Exactly solvable pieces for the SU(5) Heisenberg model on a bond-depleted face-centred cubic lattice, J = (1/2, 1/2, 1, 1/2)

SU(5) spins, each with five colours, sit on an infinite face-centred cubic lattice with 1/8 of its bonds removed. Its 3D cell has four sites (A1, A2, B, C), and B(0,−1,0) is B shifted by (0,−1,0) cells. Each cell's 21 bonds form four symmetry classes:
class 1, J₁ = 1/2: A1–B, A1–B(0,−1,0), A1–B(1,−1,0), A2–B, A2–B(−1,0,0), A2–B(0,−1,0) (making sheets)
class 2, J₂ = 1/2: A1–C, A1–C(1,0,0), A1–C(1,−1,0), A2–C(0,0,1), A2–C(1,0,1), A2–C(0,1,1) (making sheets)
class 3, J₃ = 1: A1–A1(1,0,0), A1–A1(0,1,0), A1–A1(1,−1,0), A2–A2(1,0,0), A2–A2(0,1,0), A2–A2(1,−1,0) (making sheets)
class 4, J₄ = 1/2: B–B(1,0,0), B–B(0,1,0), B–B(1,−1,0) (making sheets)
H = Σ J Pᵢⱼ counts each bond once, and Pᵢⱼ swaps two sites' colours. Bound the ground-state energy per site, e.

Decimal bounds are rounded outwards (lower ones down, upper ones up). Gaps and percentages come from the printed numbers.

Let pₖ be the mean of ⟨P⟩ over class k. The classes have 3/2, 3/2, 3/2 and 3/4 bonds per site, so e = (3/4)p₁ + (3/4)p₂ + (3/2)p₃ + (3/8)p₄. An operator inequality on a small piece, averaged over its symmetry copies, constrains p₁, p₂, p₃ and p₄ in any state. Minimizing e under such constraints gives a lower bound. A piece's sites are numbered as listed. The sum C of all swaps within a set equals Σ (column − row) over the boxes of its Young diagram, which has at most five rows, and subsets' diagrams combine by the Littlewood–Richardson rule. Diagrams are given by row lengths, in the order of the C terms.

Single bonds allow −1 ≤ p₁, p₂, p₃, p₄ ≤ 1, so e ≥ −27/8, with the optimum p = (−1, −1, −1, −1).

Stars.
(a) On the nine-arm star {A1, C, A1(1,0,0), A1(−1,0,0), A1(0,1,0), A1(0,−1,0), C(1,0,0), A1(1,−1,0), A1(−1,1,0), C(1,−1,0)}, P₁₂+P₁₃+P₁₄+P₁₅+P₁₆+P₁₇+P₁₈+P₁₉+P₁,₁₀ = C(1…10) − C(2…10) has minimum −4, at [3,2³,1] [3,2³] (C = −10, −6), [3,3,2,1,1] [3,3,2,1] (C = −7, −3), [4,2,2,1,1] [4,2,2,1] (C = −5, −1) and others, and next −3. Its bonds 1–2, 1–7, 1–10 (class 2) and 1–3, 1–4, 1–5, 1–6, 1–8, 1–9 (class 3) give 3p₂ + 6p₃ ≥ −4, which the last optimum's −9 violates.
(b) On the twelve-arm star {B, A1, A2, A1(0,1,0), A2(1,0,0), A2(0,1,0), B(1,0,0), B(−1,0,0), B(0,1,0), B(0,−1,0), A1(−1,1,0), B(1,−1,0), B(−1,1,0)}, P₁₂+P₁₃+P₁₄+P₁₅+P₁₆+P₁₇+P₁₈+P₁₉+P₁,₁₀+P₁,₁₁+P₁,₁₂+P₁,₁₃ = C(1…13) − C(2…13) has minimum −4, at [3⁴,1] [3⁴] (C = −10, −6), [4,3,3,2,1] [4,3,3,2] (C = −6, −2), [4,4,2,2,1] [4,4,2,2] (C = −4, 0) and others, and next −3. Its six class-1 and six class-4 bonds give 6p₁ + 6p₄ ≥ −4, which the last optimum's −12 violates.
(c) The twelve-arm star {A1, B, C, A1(1,0,0), A1(−1,0,0), A1(0,1,0), A1(0,−1,0), B(0,−1,0), C(1,0,0), A1(1,−1,0), A1(−1,1,0), B(1,−1,0), C(1,−1,0)} has the levels of (b). Its three class-1, three class-2 and six class-3 bonds give 3p₁ + 3p₂ + 6p₃ ≥ −4, which the last optimum's −12 violates.
By (a), (b) and (c), e = (1/8)(3p₂ + 6p₃) + (1/16)(6p₁ + 6p₄) + (1/8)(3p₁ + 3p₂ + 6p₃) ≥ −1/2 − 1/4 − 1/2 = −5/4, now at p = (0, 0, −2/3, −2/3).

Simplices gain nothing, as p = (0, 0, −2/3, −2/3) still satisfies all 8 inequalities kept for these pieces, which aren't listed here.

Complete multipartite pieces.
(d) On the complete bipartite graph of 2 + 4 sites {A1, A1(1,0,0), A1(0,1,0), C(1,0,0), A1(1,−1,0), B(1,−1,0)}, P₁₃+P₁₄+P₁₅+P₁₆+P₂₃+P₂₄+P₂₅+P₂₆ = C(1…6) − C(3…6) − C(1,2) has minimum −6, at [2,1⁴] [2,1,1] [1,1] (C = −9, −2, −1), and next −4, for example at [2,2,1,1] [2,2] [1,1] (C = −5, 0, −1). Its bonds 1–6, 2–6 (class 1), 1–4, 2–4 (class 2) and 1–3, 1–5, 2–3, 2–5 (class 3) give 2p₁ + 2p₂ + 4p₃ ≥ −6, which the last optimum's −8/3 satisfies.
They gain nothing, as p = (0, 0, −2/3, −2/3) still satisfies all 17 inequalities kept for these pieces. The others aren't listed here.

Pieces with weighted inner bonds gain nothing, as p = (0, 0, −2/3, −2/3) still satisfies all 330 inequalities kept for these pieces, which aren't listed here.

Trial states give upper bounds.
A group of n sites, antisymmetrized in n colours, has P = −1 inside. Between groups of n and m sites with s colours in common, ⟨P⟩ = s/(nm).
Colour {A1, C, A1(−1,0,0), B(0,−1,0), A1(−1,1,0)} with 1,2,3,4,5, {A2, B, A2(−1,0,0), B(−1,0,0), A2(−1,1,0)} with 1,2,3,4,5, {C(0,0,1)} with 1 and {C(0,0,2)} with 1, and repeat by (2,−1,0), (1,1,0) and (1,0,1). Then p₁ = (6 × (−1) + 12 × 1/5)/18 = −1/5, p₂ = (3 × (−1) + 15 × 1/5)/18 = 0, p₃ = (6 × (−1) + 12 × 1/5)/18 = −1/5 and p₄ = (−1 + 8 × 1/5)/9 = 1/15, so e ≤ −17/40 = −0.425.
Random colours have e = 27/40, and the trial state gains 11/10 on that.

Each row keeps the pieces above it, except in the last column. Gaps run from the exact fractions above to the −17/40 of the trial state, relative to that gain.
pieces added | inequalities kept for these pieces (the strongest for each left side) | e ≥ | gap | e ≥ from these and single bonds
single bonds | 8 | −3.3750 | 268% | −3.3750
stars | 28 | −1.2500 | 75% | −1.2500
simplices | 8 | −1.2500 | 75% | −3.3750
complete multipartite pieces | 17 | −1.2500 | 75% | −2.6250
pieces with weighted inner bonds | 330 | −1.2500 | 75% | −2.6250
The last column also rests on:
  2p₁ + 2p₂ + 3p₃ ≥ −5, from weights 1 (1–3, 1–4, 1–5, 1–6, 2–3, 2–4, 2–5, 2–6) and −1 (1–2) on the 6-site piece {A1, A1(1,0,0), A1(0,1,0), C(1,0,0), A1(1,−1,0), B(1,−1,0)}
  for complete multipartite pieces, e = (3/8)p₄ + (3/8)(2p₁ + 2p₂ + 4p₃) ≥ −3/8 − 9/4 = −21/8
  for pieces with weighted inner bonds, e = (3/8)p₃ + (3/8)p₄ + (3/8)(2p₁ + 2p₂ + 3p₃) ≥ −3/8 − 3/8 − 15/8 = −21/8
Of the inequalities kept in all rows together, 378 aren't printed above, as no bound in the table needs them.

So −1.2500 ≤ e ≤ −0.4250. The trial state leaves slack 14/5 in (a), 16/5 in (b) and 11/5 in (c). Multiplied by 1/8, 1/16 and 1/8, that is 42%, 24% and 33% of the gap of 33/40 (99% in all, owing to rounding). With e ≤ −17/40, single bonds and the lettered inequalities force p₃ ≤ 0.634.

With unweighted pieces alone, the bound depends on the number of colours as follows:
colours | inequalities that decide | e ≥
2 | 2p₁ + p₃ ≥ 0 (triangle); 3p₃ ≥ 0 (triangle); 3p₄ ≥ 0 (triangle); 2p₂ + p₃ ≥ 0 (triangle) | 0
3 | 3p₂ + 6p₃ ≥ −2 (nine-arm star); 6p₁ + 6p₄ ≥ −2 (twelve-arm star); 3p₁ + 3p₂ + 6p₃ ≥ −2 (twelve-arm star) | −5/8
4 | 3p₂ + 6p₃ ≥ −3 (nine-arm star); 6p₁ + 6p₄ ≥ −3 (twelve-arm star); 3p₁ + 3p₂ + 6p₃ ≥ −3 (twelve-arm star) | −15/16
5 | 3p₂ + 6p₃ ≥ −4 (nine-arm star); 6p₁ + 6p₄ ≥ −4 (twelve-arm star); 3p₁ + 3p₂ + 6p₃ ≥ −4 (twelve-arm star) | −5/4
6 | 3p₂ + 6p₃ ≥ −5 (nine-arm star); 6p₁ + 6p₄ ≥ −5 (twelve-arm star); 3p₁ + 3p₂ + 6p₃ ≥ −5 (twelve-arm star) | −25/16
8 | p₄ ≥ −1 (bond); 3p₁ + 3p₂ + 6p₃ ≥ −7 (twelve-arm star) | −17/8